Choosing N-representability conditions beyond P, Q and G: 10 electrons in 8 orbitals of beryllium difluoride

Beryllium difluoride (BeF₂, SMILES F[Be]F, with its heavy atoms numbered from the left). It lies along z. Bond lengths in Å: F1–Be 1.37. We keep 10 electrons in 8 localized RHF/cc-pVDZ orbitals, and freeze the other 12. Filled in the mean field: 1 = σ(F1–Be), 2 = sp(F1), 3 = px(F1), 4 = py(F1), 5 = px(F3). Empty: 6 = s(Be), 7 = px(Be), 8 = py(Be).

H = Σ h_pq E_pq + ½ Σ (pq|rs)(E_pq E_rs − δ_qr E_ps), where E_pq = a_p†a_q + b_p†b_q, and a and b annihilate up and down electrons. Our bounds are for this finite model, defined by these rounded integrals, with h_pq = h_qp, (pq|rs) = (qp|rs) = (rs|pq) and all others zero. Repulsion integrals under 6 were replaced by their mean field. All energies are in millihartree.
h11 = −7130, h22 = −6570, h33 = −6312, h44 = −6311, h55 = −3070, h66 = −3130, h77 = −3046, h88 = −3064, h12 = −383, h16 = 703, h26 = −184, h35 = 27, h37 = 771, h48 = 774, h57 = −17
(11|11) = 970, (11|22) = 707, (11|33) = 802, (11|44) = 802, (11|55) = 219, (11|66) = 385, (11|77) = 368, (11|88) = 368, (22|22) = 989, (22|33) = 782, (22|44) = 782, (22|55) = 181, (22|66) = 309, (22|77) = 309, (22|88) = 309, (33|33) = 838, (33|44) = 757, (33|55) = 197, (33|66) = 339, (33|77) = 340, (33|88) = 326, (44|44) = 838, (44|55) = 197, (44|66) = 339, (44|77) = 326, (44|88) = 340, (55|55) = 838, (55|66) = 339, (55|77) = 340, (55|88) = 326, (66|66) = 338, (66|77) = 340, (66|88) = 340, (77|77) = 365, (77|88) = 331, (88|88) = 365
(12|12) = 48, (13|13) = 130, (14|14) = 130, (16|16) = 44, (17|17) = 11, (18|18) = 11, (23|23) = 76, (24|24) = 76, (26|26) = 9, (27|27) = 11, (28|28) = 11, (34|34) = 40, (36|36) = 11, (37|37) = 45, (46|46) = 11, (48|48) = 45, (56|56) = 11, (57|57) = 45, (67|67) = 66, (68|68) = 66, (78|78) = 17
(11|12) = −46, (11|16) = −138, (11|26) = 26, (11|37) = −110, (11|48) = −110, (11|57) = 22, (22|12) = 80, (22|16) = −91, (22|26) = 50, (22|35) = −7, (22|37) = −137, (22|48) = −137, (22|57) = 17, (33|12) = 36, (33|16) = −107, (33|26) = 28, (33|35) = −7, (33|37) = −135, (33|48) = −117, (33|57) = 19, (44|12) = 36, (44|16) = −107, (44|26) = 28, (44|35) = −6, (44|37) = −117, (44|48) = −135, (44|57) = 18, (55|12) = −14, (55|16) = 10, (55|26) = −14, (55|35) = −7, (55|37) = 19, (55|48) = 18, (55|57) = −135, (66|12) = −22, (66|16) = −8, (66|26) = −10, (77|12) = −17, (77|26) = −14, (77|37) = 6, (77|57) = 6, (88|12) = −17, (88|26) = −14, (88|48) = 6
(12|37) = −20, (12|48) = −20, (13|17) = −20, (13|23) = 55, (13|27) = −25, (13|36) = −14, (13|67) = 32, (14|18) = −20, (14|24) = 55, (14|28) = −25, (14|46) = −14, (14|68) = 32, (16|26) = −13, (16|37) = 34, (16|48) = 34, (17|23) = −15, (17|36) = 10, (17|67) = 10, (18|24) = −15, (18|46) = 10, (18|68) = 10, (23|27) = −24, (24|28) = −24, (26|37) = −12, (26|48) = −12, (27|67) = −13, (28|68) = −13, (34|38) = −9, (34|47) = −9, (34|78) = 7, (36|67) = 13, (37|48) = 36, (46|68) = 13, (56|67) = 13

How cheaply can we bound the energy E of the lowest singlet to within 0.07? The variational 2-RDM (two-electron reduced density matrix) lower bound, or bootstrap, is a semidefinite program. Its unknowns are the one- and two-body moments (expectation values), and it minimizes ⟨H⟩ under conditions that the true state meets. The moments that it finds, the minimizer, need not be those of any state. They can be taken real, and averaged over spin rotations and the changes of orbitals' signs that leave H unchanged. We start with the sum rules ⟨N⟩ = 10, ⟨E_pq N⟩ = 10⟨E_pq⟩ and ⟨S²⟩ = 0, and with ⟨O†O⟩ ≥ 0 for every O that removes two electrons (the P condition), adds two (Q) or moves one (G). At each step we try further conditions, going on to larger ones, up to a limit, if none gains much. We shortlist them by their results, and from that list keep the cheapest that meets the target, or else the cheapest that gains at least nine tenths as much as the best.

For orbital 1, say, α1 = a1†a1, β1 = b1†b1, α1′ = 1 − α1, n1 = E11, m1 = 2 − n1, S1 is its spin, and z1, s1 and d1 project on zero, single and double occupation. A configuration lists the number of electrons in each orbital. The upper bound comes from a truncated configuration-interaction (CI) trial state, here CISDT (up to three electrons moved from 22222000), at −33622.721. Its main configurations, with their weights rounded down, are 22222000 98.9%, 22112011 0.24%, 12122110 0.09%, 12212101 0.09%, 22022020 0.08%, 22202002 0.08%. We build several such states with the help of full CI, which is affordable here, and pick one with a small error. Full CI also guides the search, by showing how much is left to gain. Numbers are computed in floating point unless they are called proved. Proved bounds are rounded outwards. Unproved energies and gains can be off by 1 in their last digit, as we round them so that they add up. Working uses the printed numbers, an expectation value given without working uses the unrounded moments, and a 0 may be a small number rounded.

Step 1. P, Q and G give −33624.132, which leaves a gap of 1.411. We show a few of the moments, rounded, in units of 10⁻⁵. We mostly pick ones that differ a lot from the trial state's, or that a test below depends on.
moment | meaning | trial state | minimizer
d7 | px(Be) doubly occupied | 179 | 273
m3m5 | holes in px(F1) times holes in px(F3) | 1 | 351
m5n6 | holes in px(F3) times electrons in s(Be) | 16 | 668
m5n8 | holes in px(F3) times electrons in py(Be) | 1 | 641
S3·S7 | spin correlation of px(F1) and px(Be) | −351 | −319
E53² | a pair from px(F1) to px(F3) | 170 | 254
E75² | a pair from px(F3) to px(Be) | −5600 | −7964
Against the trial state, the minimizer changes the terms of H that move no electrons by +1.75. Among the others, it saves most on moving a pair from px(F3) to px(Be) (−1.06), then two electrons from px(F1) and py(F1) to px(Be) and py(Be) (−0.44), then a pair from py(F1) to py(Be) (−0.36).
With K = n6 + n7 + n8 electrons excited, ⟨K(K − 1)⟩/⟨K⟩ would be 1 for double excitations alone. It is 0.96 in the trial state and 2.06 in the minimizer, whose excitations come in larger bunches.

Erdahl's T1 condition is ⟨O†O + OO†⟩ ≥ 0 for any sum O of products of three annihilators. The three-body terms cancel. T2 is like T1, but for products of a creator followed by two annihilators. The negative eigenvalues of the whole T1 matrix, over spin orbitals, add up to −3964 in those units, with most weight on products of the orbitals 578 (15%), 568 (12%), 567 (11%) and 588 (5%). Those of T2 add up to −24359, led by 4†58 (4%), 3†58 (3%), 5†34 (3%) and 4†56 (3%).

To find the numbered tests, we scan thousands of simple inequalities at the minimizer, and pick a few that it breaks, favouring short ones with a large estimated gain.

(1) X = β3′ + α7 − β7 takes integer values, so X(X − 1) ≥ 0.
⟨½X(X − 1)⟩ = ⟨β7 + β3′α7 − β3′β7 − α7β7⟩ = 460 + 164 − 377 − 273 = −26, which is impossible. The trial state gives 9.7. Mixing in 26/35.7 ≈ 73% of the trial state would repair it, so alone it can close at most that much of the gap.

(2) An orbital that is empty or doubly occupied acts as a spin ½ (Anderson's pseudospin), which adding a pair flips. W = ¼[(n3 − 1)(n5 − 1) + (E35² + E53²)] is a product of the pseudospins of px(F1) and px(F3). It is ¼ or −¾ if neither is singly occupied, and otherwise 0. So W ≤ ¼(1 − s3).
⟨¼(1 − s3) − W⟩ = ⟨¼ m5 + ½ z3 − ¼ m3m5 − ½ E53²⟩ = ¼(362) + ½(107) − ¼(351) − ½(254) ≈ −71, which is impossible. The trial state gives 8.5.

Braces limit O to some orbitals. Three sets in braces give the orbitals for each of O's three factors. Doublet or quartet limits O to that spin.
A condition's cost is its number of Lagrange multipliers: one for an equation or inequality, and r(r + 1)/2 for each spin block with r rows, which makes 6304 for P, Q and G. Its least eigenvalue is that of its matrix at the current minimizer, in the moments' units, with a row for each distinct product of operators. Its gain is the rise in the bound when we add it and solve again.
To search for good orbitals for a type of condition, we estimate the gains of many choices, solve with up to three of the most promising, and list the best. Other candidates may just take the orbitals of a numbered test. In all we solve with 14 conditions, and list 9.
condition | cost | least eigenvalue | gain
(2) alone | 1 | – | 0.178
(1) alone | 1 | – | 0.032
(2) for every choice of orbitals | 56 | – | 0.179
(1) for every choice of orbitals | 56 | – | 0.034
T1 on {3,5,6,7} | 220 | −69 | 0.200
doublet T2 on {1,3,4,5}†{5}{5,6,7,8} | 406 | −62 | 0.228
doublet T1 on {5}{3,4,7,8}{1,2,3,6,8} | 666 | −148 | 0.542
T1 on {5}{3,4,7,8}{1,2,3,6,8} | 819 | −148 | 0.656
T2 on {3,5,7}†{3,4,8}{3,5,7} | 1626 | −149 | 0.475
We keep T1 on {5}{3,4,7,8}{1,2,3,6,8}, and the gap falls to 0.755.

Step 2.
moment | meaning | trial state | minimizer
m3m5 | holes in px(F1) times holes in px(F3) | 1 | 282
m3n7 | holes in px(F1) times electrons in px(Be) | 860 | 1067
m5n6 | holes in px(F3) times electrons in s(Be) | 16 | 440
m5n8 | holes in px(F3) times electrons in py(Be) | 1 | 306
E75² | a pair from px(F3) to px(Be) | −5600 | −6739
⟨K(K − 1)⟩/⟨K⟩ is 1.59, against 0.96 in the trial state.

The negative eigenvalues of T1 add up to −1222, led by 377 (10%), 357 (7%), 566 (6%) and 337 (5%). Those of T2 add up to −9085, led by 5†37 (5%), 7†56 (4%), 3†56 (3%) and 3†58 (3%).

(3) This tests the amplitude for moving a pair from px(F1) to px(F3) with the T2 operators u = b3†a5a7 and v = b5†a3a7, writing (u,v) for ⟨u†v + vu†⟩.
(u,u) = ⟨β3′α5α7 + β3α5′α7′⟩ = ⟨α5′ − β3′α5′ + β3′α7 − α5′α7⟩ = 158 − 80 + 164 − 134 = 108
(v,v) = ⟨α3β5′α7 + α3′β5α7′⟩ = ⟨α3′ − α3′β5′ − α3′α7 + β5′α7⟩ = 370 − 80 − 369 + 130 = 51
(u,v) = ⟨−a5†b5†b3a3⟩ = −115
For O = u + v, (O,O) = 108 + 51 + 2(−115) = −71, which is impossible. The trial state gives 17.

(4) This tests the amplitude for moving a pair from px(F1) to px(F3) with the T1 operators u = a3b3a7, v = a5b5a7 and w = a5a6b6.
(u,u) = ⟨α3β3α7 + α3′β3′α7′⟩ = ⟨α7 + α3′β3′ − α3′α7 − β3′α7⟩ = 442 + 120 − 369 − 164 = 29
(v,v) = ⟨α5β5α7 + α5′β5′α7′⟩ = ⟨α7 + α5′β5′ − α5′α7 − β5′α7⟩ = 442 + 125 − 134 − 130 = 303
(w,w) = ⟨α5α6β6 + α5′α6′β6′⟩ = ⟨α5′ − α5′α6 − α5′β6 + α6β6⟩ = 158 − 111 − 109 + 141 = 79
(u,v) = ⟨a5†b5†b3a3⟩ = 115
(u,w) = 0
(v,w) = ⟨−a6†b6†b5a7⟩ = 90
For O = 2u − v + w, (O,O) = 4(29) + 303 + 79 − 4(115) + 4(0) − 2(90) = −142, which is impossible. The trial state gives 496. So alone it can close at most 142/638 ≈ 22% of the gap.

We can ask that a few orbitals have a positive reduced density matrix, with only the electron numbers and spins that the other orbitals can complete. Its higher moments are new unknowns, shared with any other condition on those orbitals. A density matrix has a row for each allowed state. Higher moments are chosen to make the least eigenvalue as large as possible, even where kept conditions share them.
We solve with 13 conditions, and list 8.
condition | cost | least eigenvalue | gain
(4) alone | 1 | – | 0.008
density matrix of {5,6,7} | 105 | −7.0 | 0.207
T2 on {3,5,7}†{5,7}{3,5,7} | 345 | −83 | 0.102
T2 on {3,5,7} | 423 | −86 | 0.104
doublet T1 on {4,5,7}{3,4,7,8}{3,5,7,8} | 741 | −48 | 0.139
T1 on {4,5,7}{3,4,7,8}{3,5,7,8} | 796 | −48 | 0.142
T1 on {3,4,5,7,8} | 875 | −48 | 0.146
density matrix of {3,5,6,7} | 902 | −3.8 | 0.302
We keep the density matrix of {3,5,6,7}, and the gap falls to 0.453.

Step 3.
moment | meaning | trial state | minimizer
m4m5 | holes in py(F1) times holes in px(F3) | 1 | 246
m5n8 | holes in px(F3) times electrons in py(Be) | 1 | 313
n6n8 | electrons in s(Be) times electrons in py(Be) | 157 | 229
n7n8 | electrons in px(Be) times electrons in py(Be) | 282 | 492
E84² | a pair from py(F1) to py(Be) | −5784 | −6660
⟨K(K − 1)⟩/⟨K⟩ is 1.30, against 0.96 in the trial state.

The negative eigenvalues of T1 add up to −600, led by 467 (13%), 588 (9%), 358 (7%) and 457 (6%). Those of T2 add up to −4099, led by 4†58 (6%), 7†58 (3%), 8†48 (3%) and 5†57 (2%).

(5) This tests the amplitude for moving two electrons from py(F1) and px(Be) to px(F1) and py(Be) with the T2 operators u = b8†b6a7, v = b4†a3b6, w = b4†b1a7 and x = b4†a1b7.
(u,u) = ⟨β6α7β8′ + β6′α7′β8⟩ = ⟨β8 + β6α7 − β6β8 − α7β8⟩ = 370 + 57 − 47 − 120 = 260
(v,v) = ⟨α3β4′β6 + α3′β4β6′⟩ = ⟨α3′ − α3′β4′ − α3′β6 + β4′β6⟩ = 349 − 62 − 60 + 45 = 272
(w,w) = ⟨β1β4′α7 + β1′β4α7′⟩ = ⟨β1′ − β1′β4′ − β1′α7 + β4′α7⟩ = 142 − 15 − 45 + 104 = 186
(x,x) = ⟨α1β4′β7 + α1′β4β7′⟩ = ⟨α1′ − α1′β4′ − α1′β7 + β4′β7⟩ = 142 − 40 − 45 + 115 = 172
(u,v) = ⟨a3†b8†b4a7⟩ = 267
(u,w) = ⟨b1†b8†b6b4⟩ = −187
(u,x) = 0
(v,w) = ⟨−a7†b1†b6a3⟩ = −149
(v,x) = ⟨a1†b7†b6a3⟩ = −34
(w,x) = ⟨−a1†b7†b1a7⟩ = 18
For O = 6u − 5v + 2w − x, (O,O) = 36(260) + 25(272) + 4(186) + 172 − 60(267) + 24(−187) − 12(0) − 20(−149) + 10(−34) − 4(18) = −864, which is impossible. The trial state gives 560.

We solve with 13 conditions, and list 8.
condition | cost | least eigenvalue | gain
(5) with any coefficients | 10 | −13 | 0.039
density matrix of {5,6,7} | 105 | 0.04 | 0.000
density matrix of {5,7,8} | 105 | −3.2 | 0.101
doublet T2 on {4,8}†{1,6}{3,7} | 136 | −25 | 0.083
T2 on {4,8}†{1,6}{3,7} | 172 | −25 | 0.083
T1 on {1,4,6,8} | 220 | −14 | 0.008
doublet T1 on {3,7}{4,8}{1,2,6} | 300 | −22 | 0.077
T1 on {7,8}{5,6,7}{1,2,3,4,7} | 1579 | −20 | 0.084
The last addition has cut the gain of the density matrix of {5,6,7} from 0.207 to 0.000. We keep the density matrix of {5,7,8}, and the gap falls to 0.352.

Step 4.
moment | meaning | trial state | minimizer
d8 | py(Be) doubly occupied | 98 | 120
m4n6 | holes in py(F1) times electrons in s(Be) | 172 | 223
m5n6 | holes in px(F3) times electrons in s(Be) | 16 | 139
m5n8 | holes in px(F3) times electrons in py(Be) | 1 | 154
E61² | a pair from σ(F1–Be) to s(Be) | −3106 | −3481
Against the trial state, the minimizer changes the terms of H that move no electrons by +0.65. Among the others, it saves most on moving a pair from σ(F1–Be) to s(Be) (−0.16), then a pair from px(F3) to s(Be) (−0.14), then an electron from px(F3) to px(Be) (−0.11).
⟨K(K − 1)⟩/⟨K⟩ is 1.19, against 0.96 in the trial state.

The negative eigenvalues of T1 add up to −332, led by 468 (8%), 467 (6%), 356 (5%) and 167 (5%). Those of T2 add up to −2656, led by 6†46 (2%), 6†16 (2%), 5†16 (2%) and 8†48 (2%).

(6) This tests the amplitude for moving two electrons from py(F1) and s(Be) to σ(F1–Be) and py(Be) with the T1 operators u = a4b6a8, v = a4a6b8, w = b4a6a8 and x = a1a8b8.
(u,u) = ⟨α4β6α8 + α4′β6′α8′⟩ = ⟨α4′ − α4′β6 − α4′α8 + β6α8⟩ = 340 − 69 − 337 + 67 = 1
(v,v) = ⟨α4α6β8 + α4′α6′β8′⟩ = ⟨α4′ − α4′α6 − α4′β8 + α6β8⟩ = 340 − 42 − 107 + 67 = 258
(w,w) = ⟨β4α6α8 + β4′α6′α8′⟩ = ⟨β4′ − β4′α6 − β4′α8 + α6α8⟩ = 340 − 69 − 107 + 49 = 213
(x,x) = ⟨α1α8β8 + α1′α8′β8′⟩ = ⟨α1′ − α1′α8 − α1′β8 + α8β8⟩ = 141 − 25 − 43 + 120 = 193
(u,v) = ⟨−a6†b8†b6a8⟩ = −17
(u,w) = ⟨−a4†b6†b4a6⟩ = 27
(u,x) = ⟨−a1†b8†b6a4⟩ = 31
(v,w) = ⟨−a4†b8†b4a8⟩ = −230
(v,x) = ⟨a1†a8†a6a4⟩ = −183
(w,x) = ⟨a1†b8†b4a6⟩ = 152
For O = 4u − 2v − 2w − x, (O,O) = 16(1) + 4(258) + 4(213) + 193 − 16(−17) − 16(27) − 8(31) + 8(−230) + 4(−183) + 4(152) = −279, which is impossible. The trial state gives 86. So alone it can close at most 279/365 ≈ 76% of the gap.

(7) This tests the amplitude for moving two electrons from py(F1) and s(Be) to σ(F1–Be) and py(Be) with the T2 operators u = b4†a4b6, v = b8†b6a8, w = a4†a1a8 and x = b4†a1b8.
(u,u) = ⟨α4β4′β6 + α4′β4β6′⟩ = ⟨α4′ − α4′β4′ − α4′β6 + β4′β6⟩ = 340 − 105 − 69 + 42 = 208
(v,v) = ⟨β6α8β8′ + β6′α8′β8⟩ = ⟨β8 + β6α8 − β6β8 − α8β8⟩ = 351 + 67 − 49 − 120 = 249
(w,w) = ⟨α1α4′α8 + α1′α4α8′⟩ = ⟨α1′ − α1′α4′ − α1′α8 + α4′α8⟩ = 141 − 16 − 25 + 337 = 437
(x,x) = ⟨α1β4′β8 + α1′β4β8′⟩ = ⟨α1′ − α1′β4′ − α1′β8 + β4′β8⟩ = 141 − 40 − 43 + 337 = 395
(u,v) = ⟨a4†b8†b4a8⟩ = 230
(u,w) = 0
(u,x) = ⟨a1†b8†b6a4⟩ = −31
(v,w) = ⟨a1†b8†b6a4⟩ = −31
(v,x) = 0
(w,x) = ⟨a4†b8†b4a8⟩ = 230
For O = 13u − 12v − 2w + 2x, (O,O) = 169(208) + 144(249) + 4(437) + 4(395) − 312(230) − 52(0) + 52(−31) + 48(−31) − 48(0) − 8(230) = −2364, which is impossible. The trial state gives 1216.

We solve with 14 conditions, and list 9.
condition | cost | least eigenvalue | gain
(6) alone | 1 | – | 0.007
(7) with any coefficients | 10 | −7.0 | 0.009
T1 on {8}{1,4}{6,8} | 24 | −11 | 0.008
doublet T2 on {4,8}†{1,6}{4,8} | 136 | −17 | 0.027
T2 on {4,8}†{1,6}{4,8} | 172 | −17 | 0.027
density matrix of {1,4,6,8} | 902 | −0.60 | 0.093
T1 on {1,3,4}{5,6,7,8}{5,6,7,8} | 1347 | −20 | 0.021
T1 on {7,8}{5,6,7}{1,2,3,4,7} | 1579 | −8.7 | 0.020
doublet T1 on {4,8}{1,2,5,6}{3,5,6,7} | 1596 | −17 | 0.030
We keep the density matrix of {1,4,6,8}, and the gap falls to 0.259.

Step 5.
moment | meaning | trial state | minimizer
m4m5 | holes in py(F1) times holes in px(F3) | 1 | 74
m5n6 | holes in px(F3) times electrons in s(Be) | 16 | 91
m5n8 | holes in px(F3) times electrons in py(Be) | 1 | 105
E75 | an electron from px(F3) to px(Be) | 1320 | 1407
E61² | a pair from σ(F1–Be) to s(Be) | −3106 | −3314
⟨K(K − 1)⟩/⟨K⟩ is 1.12, against 0.96 in the trial state.

The negative eigenvalues of T1 add up to −204, led by 167 (9%), 356 (6%), 166 (6%) and 357 (4%). Those of T2 add up to −1529, led by 5†56 (2%), 5†16 (2%), 5†17 (2%) and 7†58 (2%).

T2′ extends T2 by letting each of its two squares add its own single annihilators, on any of the same orbitals, to O.
We solve with 27 conditions, and list 12. From a long list like this one we also drop some at random, but never the best of all.
condition | cost | least eigenvalue | gain
density matrix of {1,2,6,8} | 902 | −0.06 | 0.016
doublet T1 on {6,7}{1,2,3,4}{5,6,7,8} | 1176 | −11 | 0.009
T1 on {6,7}{1,2,3,4}{5,6,7,8} | 1386 | −11 | 0.009
T1 on {1,2,3,5,6,7} | 2695 | −11 | 0.008
T1 on {3,7}{5,6,7,8}{1,2,3,4,6,7} | 2821 | −11 | 0.011
T2 on {3,4,5,7}†{3,5,7,8}{3,4,5,7,8} | 5476 | −9.5 | 0.015
doublet T1 | 14196 | −17 | 0.040
all of T1 | 15792 | −17 | 0.040
T2 on {1,3,4,5,7,8}†{3,5,7}{1,3,4,5,6,7,8} | 23796 | −12 | 0.039
T2′ on {3,4,5,6,7,8} | 30201 | −28 | 0.047
T2 on {1,2,3,4,5,6,7}†{3,4,5,7,8}{1,3,5,6,7,8} | 57456 | −15 | 0.069
T2′ on {1,2,3,4,5,7}†{3,5,6,7,8}{1,2,3,4,5,7} | 62443 | −26 | 0.106
We keep T2′ on {1,2,3,4,5,7}†{3,5,6,7,8}{1,2,3,4,5,7}, and the gap falls to 0.153.

Step 6.
moment | meaning | trial state | minimizer
m4m5 | holes in py(F1) times holes in px(F3) | 1 | 31
m5n6 | holes in px(F3) times electrons in s(Be) | 16 | 48
m5n8 | holes in px(F3) times electrons in py(Be) | 1 | 46
E65² | a pair from px(F3) to s(Be) | −1206 | −1595
E84² | a pair from py(F1) to py(Be) | −5784 | −5928

The negative eigenvalues of T1 add up to −54, led by 357 (10%), 166 (10%), 366 (8%) and 466 (7%). Those of T2 add up to −303, led by 5†56 (3%), 5†58 (3%), 5†57 (3%) and 8†48 (3%).

condition | cost | least eigenvalue | gain
doublet T1 | 14196 | −7.4 | 0.009
all of T1 | 15792 | −7.4 | 0.010
T2 on {1,2,3,4,5,6,7}†{3,4,5,7,8}{1,3,5,6,7,8} | 57456 | −3.1 | 0.004
T2 on {1,2,4,5,6,7,8}†{1,2,5,6,7}{1,4,5,6,7,8} | 57456 | −2.1 | 0.006
We keep doublet T1, and the gap falls to 0.144.

In one more step we solve with 4 conditions, but the one that we would keep narrows the gap by only 3%. We stop without it.

These six additions cost 79367, and fall short of the target. Leaving out each addition in turn would lose 0.002, 0.006, 0.000, 0.018, 0.075 and 0.009. For comparison, P, Q and G would leave 0.397 with all of T1 at a cost of 15792, or 0.039 with all of T2′ at a cost of 164856.

For the conditions that we kept, the Lagrange multipliers write H as a constant plus terms with nonnegative expectation values (a sum-of-squares certificate, too long to print). Rounding them and the trial state, checking in exact arithmetic and rounding the result outwards proves −33622.865 ≤ E ≤ −33622.721.
Evaluating the certificate in the trial state shows where the remaining gap is, rounded so as to add up: 0.002 in P, 0.021 in Q, 0.040 in G, 0.006 in T1 on {5}{3,4,7,8}{1,2,3,6,8}, 0.005 in the density matrix of {3,5,6,7}, 0.001 in the density matrix of {5,7,8}, 0.008 in the density matrix of {1,4,6,8}, 0.054 in T2′ on {1,2,3,4,5,7}†{3,5,6,7,8}{1,2,3,4,5,7} and 0.007 in doublet T1. Full CI gives −33622.738, so 0.017 of the gap is the trial state's own error.